Three strictly correlated electrons in a dot of 14 squares

In the continuous plane, the density ρ is constant on unit squares, listed with their lowest corners: A (0,0) 0.15, B (1,0) 0.3, C (2,0) 0.3, D (0,1) 0.1, E (1,1) 0.15, F (2,1) 0.35, G (3,1) 0.25, H (0,2) 0.2, J (1,2) 0.1, K (2,2) 0.2, L (0,3) 0.35, M (1,3) 0.15, P (2,3) 0.1, Q (1,4) 0.3. Pairs at distance d repel with w = 1/d. V is the least mean repulsion of any plan, a joint distribution of the 3 positions with density ρ.

Bounds on V are rounded outwards (lower ones down, upper ones up). Gaps come from the printed numbers.

With ∫rρ = (5.15, 6.35) and ∫r²ρ = 30.60, the mean d² of a pair is at most (30.60 − 66.85/3) ≈ 8.32, which would need a fixed centre of mass. As w is falling and convex in d², V ≥ 1.040.

A plan on cell centres becomes a continuous one, with the same distances, when all particles slide together across their cells. This one gives V ≤ 1.198:
probability | cells | d² | repulsion, rounded
0.15 | AFM | 5, 10, 5 | 0.447 + 0.316 + 0.447 = 1.210
0.1 | BFL | 2, 10, 8 | 0.707 + 0.316 + 0.354 = 1.377
0.1 | BGL | 5, 10, 13 | 0.447 + 0.316 + 0.277 = 1.040
0.1 | BKL | 5, 10, 5 | 0.447 + 0.316 + 0.447 = 1.210
0.1 | CHK | 8, 4, 4 | 0.354 + 0.500 + 0.500 = 1.354
0.1 | CHP | 8, 9, 5 | 0.354 + 0.333 + 0.447 = 1.134
0.1 | CJQ | 5, 17, 4 | 0.447 + 0.243 + 0.500 = 1.190
0.1 | DFQ | 4, 10, 10 | 0.500 + 0.316 + 0.316 = 1.132
0.05 | EGL | 4, 5, 13 | 0.500 + 0.447 + 0.277 = 1.224
0.1 | EGQ | 4, 9, 13 | 0.500 + 0.333 + 0.277 = 1.110

For a lower bound, take any plan and round each coordinate up or down at random, independently and without bias, to a mesh of spacing h. That adds a variance of h²/6 on average, so if w″ ≤ κ the repulsion rises by at most κh²/6 for each pair and axis, or κh² in all. Lowering 1/d to (3c² − d²)/(2c³) for d < c makes κ = 2/c³. Whatever the plan, each cell's weight goes equally to its corners, giving node occupations m. So for any potential u on the nodes, the rounded plan costs at least the mesh bound, Σmu + min(repulsion − Σu), minimized over all their configurations. For h = 1 and c = 2.7, with an optimal u rounded:
y = 0, x = 0, 1, 2, 3: m = 0.0375, 0.1125, 0.15, 0.075; u = 0.066, 0.159, 0.194, 0.133
y = 1, x = 0, 1, 2, 3, 4: m = 0.0625, 0.175, 0.275, 0.225, 0.0625; u = 0.158, 0.317, 0.35, 0.266, 0.104
y = 2, x = 0, 1, 2, 3, 4: m = 0.075, 0.1375, 0.2, 0.2, 0.0625; u = 0.217, 0.38, 0.423, 0.317, 0.128
y = 3, x = 0, 1, 2, 3: m = 0.1375, 0.2, 0.1375, 0.075; u = 0.192, 0.324, 0.346, 0.225
y = 4, x = 0, 1, 2, 3: m = 0.0875, 0.2, 0.1375, 0.025; u = 0.072, 0.165, 0.187, 0.128
y = 5, x = 1, 2: m = 0.075, 0.075; u = 0, 0.025
Rounded down, Σmu is 0.7376 and the minimum is 0.3151, with particles at (0, 0), (3, 2) and (1, 3).

Finer meshes, with upper bounds from sliding plans across cells of side h (the best of which stands for V in gap/V), give
h | nodes | c | mesh bound | κh², rounded up | V ≥ | V ≤ | gap/V | time
1 | 24 | 2.7 | 1.052 | 0.102 | 0.950 | 1.198 | 22% | 0.03 s
1/2 | 75 | 2.4 | 1.104 | 0.037 | 1.067 | 1.155 | 7.7% | 0.1 s
1/3 | 154 | 2.3 | 1.116 | 0.019 | 1.097 | 1.146 | 4.3% | 0.6 s
1/4 | 261 | 2.2 | 1.124 | 0.012 | 1.112 | 1.144 | 2.8% | 3 s
1/6 | 559 | 2.2 | 1.1255 | 0.0053 | 1.1202 | 1.1410 | 1.8% | 22 s

Averages over the finest plan (uncertified):
one electron in | the others' centre | nearest neighbour
A, around (0.5, 0.5) | (2.0, 2.6) | 2.3
B, around (1.5, 0.5) | (1.8, 2.6) | 2.2
C, around (2.5, 0.5) | (1.3, 3.1) | 2.2
D, around (0.5, 1.5) | (2.3, 2.5) | 2.3
E, around (1.5, 1.5) | (2.2, 2.6) | 2.1
F, around (2.5, 1.5) | (1.1, 2.5) | 2.2
G, around (3.5, 1.5) | (1.2, 2.2) | 2.3
H, around (0.5, 2.5) | (2.3, 2.2) | 2.3
J, around (1.5, 2.5) | (2.0, 2.1) | 2.2
K, around (2.5, 2.5) | (1.1, 1.8) | 2.2
L, around (0.5, 3.5) | (2.3, 1.3) | 2.5
M, around (1.5, 3.5) | (1.9, 1.1) | 2.5
P, around (2.5, 3.5) | (1.3, 1.6) | 2.4
Q, around (1.5, 4.5) | (1.9, 1.3) | 2.7